Two-dimensional LiHe⁴⁺ at a bond length of 0.15 in a trap: a short moment bootstrap, with its complete proof

An electron moves in the xz plane around two fixed nuclei on the z axis: A, of charge 3, at z = −0.075, and B, of charge 2, at z = 0.075. Its distances are a from A, b from B and r from the origin. A harmonic trap of frequency 40 is centred on the origin. E is the ground-state energy. In atomic units, without the constant Coulomb energy between A and B,
  H = −∇²/2 + V, with V = −3/a − 2/b + 800r².
A large variational calculation gives E ≈ −18.8793 (computed). The task is to bound E from below without a basis set, by a proof that can be checked by hand.

Use the elliptic coordinates λ = 20(a + b)/3 and μ = 20(a − b)/3, and let p = λ² − μ², so that λ ≥ 1, −1 ≤ μ ≤ 1 and V = 9(−1 + λ² + μ²)/2 − 200λ/(3p) + 40μ/(3p). The lowest state is unique and has no nodes, so it is a function of λ and μ. With Δ = ∇²,
  |∇λ|² = 1600(λ² − 1)/(9p), |∇μ|² = 1600(1 − μ²)/(9p), ∇λ·∇μ = 0, Δλ = 1600λ/(9p), Δμ = −1600μ/(9p).

Let ψ be the lowest state, ⟨X⟩ the mean of X with weight |ψ|², and g = ∇ ln ψ. For any function f, ⟨f(H − E)⟩ = 0, which after integrating by parts reads
  ⟨f|g|²/2 + f(V − E) − Δf/4⟩ = 0.
For any vector field Y, integrating by parts gives
  ⟨Y·g + div Y/2⟩ = 0,
where div(h∇v) = ∇h·∇v + hΔv. Here Y and ∇f must stay bounded near the charges, have no jumps, and grow at most like a power, so that no boundary term is left. The bootstrap keeps a few of these identities, forgets that they come from a wave function, and allows any probability distribution of the configuration and of g that satisfies them. The bound is the lowest energy of any allowed distribution. An identity that this distribution already satisfies can't improve it alone. One that it violates may not either, if other distributions tie with it. To prove a bound, add the identities with multipliers, so that f and Y become sums. Completing the square in g gives
  ⟨f(V − E) − Δf/4 + div Y/2 − |Y|²/(2f)⟩ ≤ 0, provided that f ≥ 0.
So if the function in these brackets is nowhere negative with E₀ in place of E, then (E − E₀)⟨f⟩ ≥ 0, and E ≥ E₀. “Proved” means that this was verified rigorously for all configurations by Bernstein subdivision. Proved bounds are rounded outwards. Limits are for ε → 0⁺, and a vanishing probability can still add to a mean that is large there. The distributions are rounded, so they meet even the kept identities only to within about 3% of their terms.

Each round scans a list of 18 simple identities for single additions, taking each f with its matching Y. It also looks for groups, by adding all the identities up to some degree and, if they gain, dropping the least useful in turn. It sets aside additions that gain too little, are numerically doubtful, or would bring more than 6 new identities or 11 in all. Of the rest it keeps the one with the largest estimate of ln(old gap/new gap)/(n + 1), even if another has a better bound. Here n is the number of identities added, and the gap is to the computed E. Any other additions shown are picked afterwards, and only if their bounds are worse and don't nearly tie. The tests on the distributions also come afterwards, and play no part in the choice.

Start with (1) and (2):
  (1) f = 1: ⟨|g|²⟩/2 + 9⟨−1 + λ² + μ²⟩/2 − 200⟨λ/p⟩/3 + 40⟨μ/p⟩/3 − E = 0.
  (2) Y = ∇λ: ⟨∇λ·g⟩ + 800⟨λ/p⟩/9 = 0.
With f = 1 and Y = 0.92∇λ, E ≥ −59 is proved.
The allowed distribution with the lowest energy is about this one (computed), which no wave function has:
  probability 1 at λ = 1.31, μ = −1 (on the axis, 0.023 from A), with g = −0.92∇λ

Round 1. Some of the candidate identities, tested on this distribution with E = −59:
  (3) Y = λ∇λ: ⟨λ∇λ·g⟩ + 1600⟨λ²/p⟩/9 − 800⟨1/p⟩/9 = 0.
    Here the left side is −214 + 426 − 124 ≈ 88.
  (4) Y = ∇μ: ⟨∇μ·g⟩ − 800⟨μ/p⟩/9 = 0.
    Here the left side is 0 + 124 ≈ 124.
  (5) Y = μ∇μ: ⟨μ∇μ·g⟩ + 800⟨1/p⟩/9 − 1600⟨μ²/p⟩/9 = 0.
    Here the left side is 0 + 124 − 248 ≈ −124.
  (6) f = λ: ⟨λ|g|²⟩/2 − 400⟨λ/p⟩/9 − 200⟨λ²/p⟩/3 + 9⟨λ(−1 + λ² + μ²)⟩/2 + 40⟨λμ/p⟩/3 − E⟨λ⟩ = 0.
    Here the left side is 99 − 81 − 160 + 10 − 24 + 77 ≈ −79.
Adding identities to those kept so far would give (computed):
  (3): E ≥ −51
  (3), (4) and (5): E ≥ −20
  (4): E ≥ −41
  (3) and (6): E ≥ −51
Keep (3), (4) and (5). Leaving one of them out would give, for example (computed):
  (4) and (5) alone: E ≥ −28
  (3) and (4) alone: E ≥ −32
With none left out, the optimum is near f = 1 and Y = (0.507 + 0.145λ)∇λ + (0.15 − 0.098μ)∇μ. To more digits, its bound is −19.9.
The search goes on, and adds identities in two more rounds. A short proof is then sought for each round in turn, from the last back, and this is the latest round that gives one. The best bound proved along the way, by Bernstein subdivision, is E ≥ −19.16, with f = 1 + 0.0025λ² − 0.084μ² and Y = (0.53785 + 0.117λ + 0.011λ² − 0.075μ²)∇λ + (0.1608 − 0.2252μ + 0.04λμ − 0.023μ²)∇μ.

No short proof is found for E₀ = −20 or −20.3, so settle for E₀ = −21. Try larger and larger scales for the multipliers, rounding them to whole numbers one at a time and optimizing the rest again. The shortest proof found has f = 20 and Y = (10 + 3λ)∇λ + (3 − 2μ)∇μ. Then
  Δf = 0
  div Y = −1600(5 − 10λ + 3μ − 6λ² − 4μ²)/(9p)
  |Y|² = 1600(10 + 3λ)²(λ² − 1)/(9p) + 1600(1 − μ²)(3 − 2μ)²/(9p)
  U = f(V − E₀) − Δf/4 + div Y/2 = 10(27p(11 + 3λ² + 3μ²) − 80(5 + 5λ − 6λ² − 4μ²))/(9p)
No term of f is negative, so it remains to show that 2fU ≥ |Y|². Multiply by D = 9(λ² − μ²), which is positive:
  2DU = −8000 − 8000λ + 15540λ² + 460μ² + 1620λ⁴ − 1620μ⁴
  D|Y|² = −145600 − 96000λ − 19200μ + 145600λ² − 8000μ² + 96000λ³ + 19200μ³ + 14400λ⁴ − 6400μ⁴
  N = D(2fU − |Y|²) = −14400 − 64000λ + 19200μ + 165200λ² + 17200μ² − 96000λ³ − 19200μ³ + 18000λ⁴ − 26000μ⁴
Put λ = 1 + w and μ = 2v − 1, with 0 ≤ v ≤ 1 and w ≥ 0. Then
  N = 62400v + 50400w − 324800v² − 14800w² + 678400v³ − 24000w³ − 416000v⁴ + 18000w⁴
    = 50000v(1 − 3v + 2v²)² + 4000w²(3 − 2w)² + 400w(11 − 7w)² + 216000v⁴(1 − v) + 400v(1 − v)²(31 + 40v²) + 2000w + 10800w² + 4400w³ + 2000w⁴
In the final forms, every term is a product of squares and of factors that are nonnegative in the allowed ranges, so N ≥ 0 everywhere, and E ≥ −21.